Lehmann's bounds on two ¹Σ⁺ levels of BLiH⁷⁺ (line, R = 0.8 bohr)

Two electrons move in the continuum around fixed nuclei: B, H and Li lie on a line in that order, with spacing R, where R = 0.8. In atomic units Ĥ = h₁ + h₂ + 1/r₁₂, with h = −∇²/2 − 5/r_B − 1/r_H − 3/r_Li. Energies omit the nuclear repulsion, 3/0.8 + 5/0.8 + 15/1.6 = 19.375. The point group is C∞v, of whose rotations about the z axis only multiples of 45° are used to sort the states. In the sector ¹Σ⁺ (totally symmetric), the levels are E₀ ≤ E₁ ≤ …, with each multiplet counted once. Enclose the lowest few together.

Energy bounds are rounded outwards (lower ones and ρ down, upper ones up), and certified gaps are rounded up. The height above E₀ and its percentage come from the printed bounds.

The states of h below −1.82 are counted by the eigenvalues above 1 of its Birman–Schwinger kernel. Expanding that in 1950 Sturmians, with a bound on the rest, shows that eigenvalue number 32 is at most 0.979, so there are only 31: 11×σ + 6×π + 3×δ + φ. Gaussian orbitals |i⟩ approximate those, and 3×σ + 2×π more allow for correlation. Bounds on their residuals prove h ≥ Σ eᵢ|i⟩⟨i| − 1.82(1 − P), where P projects on all 38. These are the main ones used below, with their radius about the centre of charge, their mean inverse distance from each kind of centre (which shows where they sit) and their e:

orbital | √⟨r²⟩ | ⟨1/r_B⟩ | ⟨1/r_H⟩ | ⟨1/r_Li⟩ | e
1σ | 0.695 | 4.98 | 1.29 | 0.63 | −15.660
2σ | 0.946 | 0.83 | 1.64 | 2.63 | −9.234
3σ | 0.914 | 1.34 | 1.76 | 1.62 | −6.695
4σ | 1.4 | 1.34 | 0.77 | 0.50 | −5.240
5σ | 1.8 | 0.65 | 0.86 | 0.84 | −4.004
6σ | 1.6 | 0.85 | 0.83 | 0.92 | −3.138
7σ | 2.1 | 0.60 | 0.70 | 0.76 | −3.124

Without repulsion a configuration has its bare energy, the sum of its e. A state with an electron outside P is only known to lie above −15.660 − 1.82 = −17.480, a ceiling on every bound from these orbitals. Bazley's projection restores part of the repulsion: by Cauchy–Schwarz, 1/r₁₂ is at least the operator that is (Q r₁₂ Q)⁻¹ on a set Q of configurations and 0 elsewhere, so that replacement lowers every level.

Alone in Q, a configuration is lifted by 1/⟨r₁₂⟩, which is less than its true ⟨1/r₁₂⟩, while the others stay at their bare energies. The lowest few are:

sector | configuration | bare | ⟨r₁₂⟩ | bare + 1/⟨r₁₂⟩ | ⟨1/r₁₂⟩
¹Σ⁺ | (1σ)² | −15.660 − 15.660 = −31.320 | 0.4406 | −29.05 | 3.11
¹Σ⁺ | 1σ 2σ | −15.660 − 9.234 = −24.894 | 1.422 | −24.19 | 0.838
¹Σ⁺ | 1σ 3σ | −15.660 − 6.695 = −22.355 | 1.108 | −21.45 | 1.35
¹Σ⁺ | 1σ 4σ | −15.660 − 5.240 = −20.900 | 1.092 | −19.98 | 1.28
¹Σ⁺ | 1σ 5σ | −15.660 − 4.004 = −19.664 | 1.911 | −19.14 | 0.650
¹Σ⁺ | 1σ 6σ | −15.660 − 3.138 = −18.798 | 1.636 | −18.19 | 0.849
¹Σ⁺ | 1σ 7σ | −15.660 − 3.124 = −18.784 | 2.263 | −18.34 | 0.592

That projection supplies a ρ ≤ Eₙ. Take the lowest n Ritz functions ψ of K correlated Gaussians, with upper bounds λ and residuals r = (Ĥ − λ)ψ. If their matrix of (Ĥ − x)(Ĥ − ρ) has k negative eigenvalues, then at least k levels lie between x and ρ, so Eₙ₋ₖ > x. That is Lehmann's bound. Even with half its kinetic energy, h is certified to stay above −32. So with T the electrons' kinetic energy and any s > 0, Ĥ + c ≥ (T + s)/2 for c = 64 + s/2. Dividing the product by Ĥ + c gives a weighted bound, in which (ρ + c)μ takes the place of ‖r‖² when x is near λ, for a certified μ ≥ 2⟨r|(T + s)⁻¹|r⟩. For comparison, "one by one" estimates the gap from applying that to single functions from the top down, each taking as its ρ the better of the result for the level above and Bazley's bound on it.

¹Σ⁺ has 14·15/2 (σ⊗σ) + 8·9/2 (π⊗π) + 3·4/2 (δ⊗δ) + 1·2/2 (φ⊗φ) = 148 configurations. With Q made from the lowest orbitals:

orbitals | size of Q | E₀ ≥ | E₁ ≥ | E₂ ≥
1 | 1 | −29.051 | −24.894 | −22.355
2 | 3 | −29.039 | −24.182 | −22.355
3 | 6 | −29.002 | −24.138 | −21.330
5 | 7 | −28.997 | −24.137 | −21.327
8 | 13 | −28.949 | −24.135 | −21.324
13 | 22 | −28.943 | −24.130 | −21.322
18 | 47 | −28.920 | −24.127 | −21.267
31 | 94 | −28.911 | −24.125 | −21.248
34 | 113 | −28.795 | −24.121 | −21.241
38 | 148 | −28.655 | −24.113 | −21.141

Take n = 2, ρ = −21.141, s = 20 and c = 74. In brackets is each Ritz value's gap to its weighted lower bound, with both rounded outwards:

K | λ₀ | λ₁ | seconds
8 | −28.151 (2.806) | −23.835 (6.785) | 0.1
16 | −28.332 (0.562) | −24.023 (2.009) | 0.3
32 | −28.359 (0.095) | −24.077 (0.375) | 0.7
64 | −28.3643 (0.0098) | −24.086 (0.045) | 1.9
128 | −28.36484 (0.00061) | −24.0874 (0.0037) | 6.8
256 | −28.364872 (0.000078) | −24.08751 (0.00032) | 25

At K = 256, the certified gaps compare with the estimates from the matrix's diagonal alone:

level | ‖r‖²/(ρ − λ) | unweighted gap | μ(ρ + c)/(ρ − λ) | weighted gap | one by one
E₀ | 3.59/7.223872 ≈ 0.50 | 0.50 | 1.06×10⁻⁵·52.859/7.223872 ≈ 7.8×10⁻⁵ | 0.000078 | 0.00012
E₁ | 2.76/2.94651 ≈ 0.94 | 0.94 | 1.75×10⁻⁵·52.859/2.94651 ≈ 0.00031 | 0.00032 | 0.00031

level | leading configurations (uncertified) | best enclosure | height above E₀
E₀ | (1σ)² 98% | [−28.364950, −28.364872] | —
E₁ | 1σ 2σ 98% | [−24.08783, −24.08751] | [4.277042, 4.277440] (±0.0047%)